Choosing moments to bound the energy of indolizine in the Hubbard model

The molecule is C₈H₇N, with the SMILES c1ccn2cccc2c1. Its nine heavy atoms, numbered in that order, have one π orbital each, and the 10 bonds are 1–2–…–9, 1–9 and 4–8. The Hamiltonian is H = −t Σ hᵢⱼ + Σ εᵢnᵢ + U Σ nᵢ↑nᵢ↓, where hᵢⱼ = Σσ (c†ᵢσ cⱼσ + h.c.) hops along a bond. Here t = 1 and U = 2, so energies are in units of t. The site energy εᵢ is −2.5 on nitrogen 4, and 0 elsewhere.

E₀ is the lowest energy of this finite lattice model with 10 π electrons. Which of 12 families of constraints raise a lower bound on it most cheaply?

Bounds are rounded outwards (lower ones down, upper ones up), and in the table of candidates, shares between 1.5% and 2% are rounded down. Unless stated otherwise, gaps and percentages come from the printed numbers.

The Hückel levels are −3.501, −1.626, −1.500, −0.932, −0.325, 0.738, 1.088, 1.597 and 1.962, so 10 free electrons close a shell below a gap of 1.063, at a total of −15.77. With the interaction, the best determinant found gives E₀ ≤ −10.03733, and a Lanczos vector of spin 0 over 15,876 determinants gives E₀ ≤ −10.60361. Their difference, 0.56628, serves as the correlation energy.

A ground state makes the matrix ⟨A†B⟩ positive semidefinite for A, B in any list of operators, and has ⟨A†(Σnᵢ − 10)⟩ = 0, so the least ⟨H⟩ under these conditions is a lower bound. The first list has 1, cᵢσ, nᵢ, nᵢ↑nᵢ↓, cᵢ↑cᵢ↓, the spins Sᵢ and their adjoints. Averaging over spin rotations leaves 270 unknown moments, and the bound is −13.76187. No state has the optimal moments found. They make atom 8 empty, single and double with probabilities p₀ = 0.000, p₁ = 1.000 and p₂ = 0.000, for which Cauchy–Schwarz limits √(⟨h₄₈⟩² + ⟨h₇₈⟩² + ⟨h₈₉⟩²) to √(8p₁)(√p₀ + √p₂) = 0.00, yet they have √(0.707² + 1.322² + 1.066²) = 1.84.

At atom 4 the equations of motion are
  [c₄↑, H] = −2.5c₄↑ − c₃↑ − c₅↑ − c₈↑ + 2n₄↓c₄↑,
  [n₄↓c₄↑, H] = −0.5n₄↓c₄↑ − (n₄↓c₃↑ − S⁻₄c₃↓ + c†₃↓c₄↑c₄↓) − (n₄↓c₅↑ − S⁻₄c₅↓ + c†₅↓c₄↑c₄↓) − (n₄↓c₈↑ − S⁻₄c₈↓ + c†₈↓c₄↑c₄↓).
They suggest some of these 12 candidates, each taken together with adjoints, spin-rotated images and i ↔ j:
- Hubbard operators: nᵢ↓cᵢ↑ on the 9 atoms
- bond hops: c†ᵢσ cⱼσ′ on the 10 bonds
- bond pairs: cᵢσ cⱼσ′ on the 10 bonds
- spin-dressed electrons: Sᶻᵢcⱼ↑ + S⁻ᵢcⱼ↓ on the 10 bonds
- charge-dressed electrons: nᵢcⱼ↑ on the 10 bonds
- pair-dressed holes: c†ⱼ↓cᵢ↑cᵢ↓ on the 10 bonds
- electron triples: cᵢ↑cᵢ↓cⱼ↑ on the 10 bonds
- distant spin dressings: Sᶻᵢcₖ↑ + S⁻ᵢcₖ↓ on the 13 pairs i, k two bonds apart
- distant charge dressings: nᵢcₖ↑ on the 13 pairs i, k two bonds apart
- two-site density matrices: ρ ⪰ 0 on the 10 bonds
- three-site density matrices: ρ ⪰ 0 on the 13 connected triples
- stationarity conditions: ⟨[H, A†B]⟩ = 0, true of any eigenstate, for A and B of the form cᵢ↑ or nᵢ↓cᵢ↑

Each round tries every candidate left. The table gives the share of the remaining gap that it closes, and in brackets the moments that it adds. Of those that close at least 2% and a third of the round's largest share, the best per added moment is kept. A row ends when its family is kept, and too large means over 3500 moments. We stop after six rounds. Figures for sets whose bounds aren't printed use unrounded values.

candidate | round 1 | round 2 | round 3 | round 4 | round 5 | round 6
Hubbard operators | 90% (108) | 85% (78)
bond hops | 79% (397) | 69% (377) | 1% (377) | 6% (338) | 3% (278) | 9% (252)
bond pairs | 39% (180) | 24% (160) | 0% (160) | <0.1% (147) | <0.1% (147) | 6% (108)
spin-dressed electrons | 0% (337) | 45% (307) | 56% (447)
charge-dressed electrons | 51% (337) | 30% (307) | 21% (447) | 16% (716) | 12% (1006) | too large
pair-dressed holes | 48% (314) | 28% (294) | 10% (434) | 13% (703) | 13% (995)
electron triples | 0% (239) | 5% (219) | 0% (219) | 0% (206) | 0% (206) | 9% (128)
distant spin dressings | 0% (506) | 16% (506) | 31% (625) | 44% (977)
distant charge dressings | 2% (494) | 4% (494) | 9% (613) | 9% (1020) | 8% (1322) | too large
two-site density matrices | 32% (30)
three-site density matrices | 74% (953) | 62% (923) | 23% (884) | 19% (741) | 9% (689) | 25% (546)
stationarity conditions | 0% (144) | 1.5% (134) | 1% (101) | 1% (101) | 1% (101) | 5% (88)

round | added | moments | largest block | seconds for the kept set | E₀ ≥ | gap/correlation energy
1 | two-site density matrices | 300 | 18 | 0.7 | −12.73742 | 377%
2 | Hubbard operators | 378 | 18 | 0.6 | −10.92435 | 57%
3 | spin-dressed electrons | 825 | 38 | 1.7 | −10.74428 | 25%
4 | distant spin dressings | 1802 | 64 | 6.2 | −10.68304 | 14%
5 | pair-dressed holes | 2797 | 84 | 20 | −10.67287 | 12%
6 | electron triples | 2925 | 84 | 18 | −10.66649 | 11%

The spin-dressed electrons work together with the two-site density matrices: they raise the bound by under 0.001 in round 1, but by 0.967 in round 2. Once the Hubbard operators are in, the gain from bond hops falls from 1.479 to 0.004. Leaving one family out of the final set multiplies its gap by 1.00 (two-site density matrices), 7.1 (Hubbard operators), 2.5 (spin-dressed electrons), 1.68 (distant spin dressings), 1.26 (pair-dressed holes) and 1.10 (electron triples).

Here are some uncertified moments of the optima found, beside the trial state's. Some spin correlations are left out.

moment | round 1 | round 2 | round 6 | trial state
⟨n₁⟩ | 1.014 | 1.028 | 1.026 | 1.024
⟨n₂⟩ | 0.998 | 1.040 | 1.035 | 1.035
⟨n₃⟩ | 1.003 | 1.009 | 0.990 | 0.985
⟨n₄⟩ | 1.640 | 1.625 | 1.623 | 1.625
⟨n₅⟩ | 1.122 | 1.057 | 1.073 | 1.074
⟨n₁↑n₁↓⟩ | 0.072 | 0.162 | 0.183 | 0.190
⟨n₂↑n₂↓⟩ | 0.068 | 0.176 | 0.190 | 0.196
⟨n₃↑n₃↓⟩ | 0.070 | 0.136 | 0.157 | 0.162
⟨n₄↑n₄↓⟩ | 0.641 | 0.641 | 0.645 | 0.649
⟨n₅↑n₅↓⟩ | 0.165 | 0.170 | 0.210 | 0.218
⟨h₁₂⟩ | 1.338 | 1.108 | 1.039 | 1.017
⟨h₁₉⟩ | 1.296 | 1.305 | 1.392 | 1.426
⟨h₂₃⟩ | 1.373 | 1.385 | 1.456 | 1.490
⟨h₃₄⟩ | 0.836 | 0.767 | 0.760 | 0.744
⟨h₄₅⟩ | 0.920 | 0.856 | 0.886 | 0.884
⟨S₁·S₂⟩ | – | – | −0.173 | −0.154
⟨S₁·S₉⟩ | – | – | −0.310 | −0.315
⟨S₂·S₃⟩ | – | – | −0.339 | −0.344
⟨S₃·S₄⟩ | – | – | −0.065 | −0.063

The mean occupations per one-electron orbital, each rounded on its own, are:

level | round 1 | round 2 | round 6 | trial state
−3.501 | 1.999 | 1.996 | 1.986 | 1.986
−1.626 | 1.996 | 1.968 | 1.954 | 1.954
−1.500 | 1.998 | 1.962 | 1.957 | 1.954
−0.932 | 1.983 | 1.914 | 1.933 | 1.942
−0.325 | 1.973 | 1.713 | 1.876 | 1.908
0.738 | 0.022 | 0.238 | 0.115 | 0.092
1.088 | 0.022 | 0.120 | 0.081 | 0.067
1.597 | 0.004 | 0.053 | 0.055 | 0.052
1.962 | 0.003 | 0.037 | 0.043 | 0.043

With the multipliers checked in interval arithmetic, the families kept give −10.66649 ≤ E₀ ≤ −10.60361.